The vorticity at which a superconducting ring nucleates in a uniform field

The linearized Ginzburg–Landau operator H = (−i∇ − A)² acts on the continuum ring 1/2 < r < 1, with ∂ψ/∂r = 0 at r = 1/2 and ∂ψ/∂r = 0 at r = 1. The field is B = 10, in the hole too, plus a line of 0.25 flux quanta at the centre, so A_φ = 0.25/r + 5r. Which angular factor e^(imφ) has the lowest level E, and what is E?

Bounds are rounded outwards (lower ones down, upper ones up). Gaps come from the printed numbers.

The enclosed flux is Φ = 0.25 + 5r² quanta, and sector m has the potential (m − Φ)²/r². Since 1.5 ≤ Φ ≤ 5.25, any m < 1 or m > 6 has a higher potential everywhere than the nearer of those two, and can't be lowest. Put r = 1/2 + ½x and call the radial function f(x). For f > 0 obeying the boundary conditions, a sector's lowest level lies within the range of Hf/f (Barta). When its numerator and denominator are expanded in x^j(1 − x)^(n − j), with n the larger degree, Hf/f is a weighted mean of the ratios of their coefficients. Numerical solutions suggest separating the sectors at 2.9.

m = 3: Hf = [−(16 + 32x + 16x²)f″ − (16 + 16x)f′ + (36 − 120x + 40x² + 100x³ + 25x⁴)f]/(4 + 8x + 4x²), with f′(1) = 0 and f′(0) = 0.
  f = 21 + 18x² − 38x³ + 27x⁴ − 6x⁵, f′ = 36x − 114x² + 108x³ − 30x⁴,
  Hf/f = (180 − 600x + 4272x² − 6132x³ + 4185x⁴ − 776x⁵ − 1550x⁶ + 1510x⁷ + 75x⁸ − 150x⁹)/(84 + 168x + 156x² − 8x³ − 124x⁴ + 40x⁵ + 60x⁶ − 24x⁷).
The ratios are 180/84 ≈ 2.14, 1020/924 ≈ 1.10, 5952/4524 ≈ 1.32, 22092/12844 ≈ 1.72, 46185/23096 ≈ 2.00, 58369/27104 ≈ 2.15, 45596/20744 ≈ 2.20, 21466/10040 ≈ 2.14, 6198/2816 ≈ 2.20, 1014/352 ≈ 2.88, all below 2.9.

m = 1: Hf = [−(16 + 32x + 16x²)f″ − (16 + 16x)f′ + (4 + 40x + 120x² + 100x³ + 25x⁴)f]/(4 + 8x + 4x²).
  f = 3 − 3x² + 2x³, f′ = −6x + 6x²,
  Hf/f = (108 + 216x + 60x² − 100x³ − 205x⁴ − 60x⁵ + 125x⁶ + 50x⁷)/(12 + 24x − 16x³ + 4x⁴ + 8x⁵).
The ratios are 108/12 ≈ 9.00, 972/108 ≈ 9.00, 3624/396 ≈ 9.15, 7220/764 ≈ 9.45, 8095/840 ≈ 9.64, 4833/536 ≈ 9.02, 1342/192 ≈ 6.99, 194/32 ≈ 6.06, all above 2.9.

m = 2: Hf = [−(16 + 32x + 16x²)f″ − (16 + 16x)f′ + (4 − 40x + 80x² + 100x³ + 25x⁴)f]/(4 + 8x + 4x²).
  f = 10 − 5x² + 2x³ + x⁴, f′ = −10x + 6x² + 4x³,
  Hf/f = (200 − 112x + 428x² + 472x³ − 482x⁴ − 380x⁵ + 155x⁶ + 150x⁷ + 25x⁸)/(40 + 80x + 20x² − 32x³ + 16x⁵ + 4x⁶).
The ratios are 200/40 ≈ 5.00, 1488/400 ≈ 3.72, 5244/1700 ≈ 3.08, 11888/4008 ≈ 2.97, 18378/5740 ≈ 3.20, 18252/5136 ≈ 3.55, 10511/2832 ≈ 3.71, 3136/896 ≈ 3.50, 456/128 ≈ 3.56, all above 2.9.

m = 4: Hf = [−(16 + 32x + 16x²)f″ − (16 + 16x)f′ + (100 − 200x + 100x³ + 25x⁴)f]/(4 + 8x + 4x²).
  f = 5 + 13x² − 23x³ + 21x⁴ − 15x⁵ + 8x⁶ − 2x⁷, f′ = 26x − 69x² + 84x³ − 75x⁴ + 48x⁵ − 14x⁶,
  Hf/f = (84 − 40x + 1956x² − 5696x³ + 8409x⁴ − 5504x⁵ + 129x⁶ + 1293x⁷ − 575x⁸ + 425x⁹ − 50x¹¹)/(20 + 40x + 72x² + 12x³ − 48x⁴ + 16x⁵ − 4x⁶ − 4x⁷ + 16x⁸ − 8x⁹).
The ratios are 84/20 ≈ 4.20, 884/260 ≈ 3.40, 6176/1572 ≈ 3.93, 23968/5760 ≈ 4.16, 56177/14040 ≈ 4.00, 88583/23704 ≈ 3.74, 99902/28148 ≈ 3.55, 80749/23448 ≈ 3.44, 44510/13420 ≈ 3.32, 15525/5036 ≈ 3.08, 3341/1120 ≈ 2.98, 431/112 ≈ 3.85, all above 2.9.

m = 5: Hf = [−(16 + 32x + 16x²)f″ − (16 + 16x)f′ + (196 − 280x − 40x² + 100x³ + 25x⁴)f]/(4 + 8x + 4x²).
  f = 1 + 4x² − 4x³ + x⁴, f′ = 8x − 12x² + 4x³,
  Hf/f = (68 − 280x + 1256x² − 1676x³ + 925x⁴ + 280x⁵ − 340x⁶ + 25x⁸)/(4 + 8x + 20x² + 16x³ − 12x⁴ − 8x⁵ + 4x⁶).
The ratios are 68/4 ≈ 17.00, 264/40 ≈ 6.60, 1200/188 ≈ 6.38, 3788/528 ≈ 7.17, 6345/928 ≈ 6.84, 6348/1008 ≈ 6.30, 4154/648 ≈ 6.41, 1600/224 ≈ 7.14, 258/32 ≈ 8.06, all above 2.9.

m = 6: Hf = [−(16 + 32x + 16x²)f″ − (16 + 16x)f′ + (324 − 360x − 80x² + 100x³ + 25x⁴)f]/(4 + 8x + 4x²).
  f = 1 + 3x² − 2x³, f′ = 6x − 6x²,
  Hf/f = (228 − 456x + 1180x² − 1340x³ + 505x⁴ + 460x⁵ − 125x⁶ − 50x⁷)/(4 + 8x + 16x² + 16x³ − 4x⁴ − 8x⁵).
The ratios are 228/4 ≈ 57.00, 1140/36 ≈ 31.67, 3232/148 ≈ 21.84, 5700/356 ≈ 16.01, 5805/520 ≈ 11.16, 3683/440 ≈ 8.37, 1710/192 ≈ 8.91, 402/32 ≈ 12.56, all above 2.9.

So the ground state has m = 3. Polynomials fitted to flatten Hf/f about the numerical energies, checked exactly, for it and for m = 4, which lies about 1.45 higher:
degree | E ≥ | E ≤ | m = 4 level ≥ | ≤ | E's gap/splitting | seconds
3 | −0.4 | 7.7 | −1 | 11 | 5.6 | 0.01
4 | 1.1 | 3.1 | 2.1 | 5.1 | 1.4 | 0.01
6 | 2.02 | 2.15 | 3.33 | 3.74 | 0.090 | 0.02
8 | 2.074 | 2.086 | 3.513 | 3.546 | 0.0083 | 0.02
11 | 2.07985 | 2.08001 | 3.52909 | 3.52963 | 1.1e-4 | 0.02
15 | 2.07993039 | 2.07993075 | 3.5293584 | 3.5293601 | 2.5e-7 | 0.05

The candidate sectors' lowest levels are about 8.565 (m = 1), 3.548 (m = 2), 2.080 (m = 3), 3.529 (m = 4), 7.293 (m = 5) and 13.027 (m = 6). The commutator bound H ≥ B would claim 10, which is false here: it omits a boundary term.

The lowest sector as B is scaled, with the flux line fixed:
factor | m | lower | upper
0.3 | 1 | 0.1957 | 0.1958
0.55 | 2 | 0.7494 | 0.7495
0.85 | 3 | 1.8076 | 1.8077
1 | 3 | 2.0799 | 2.0800
1.1 | 3 | 2.5901 | 2.5902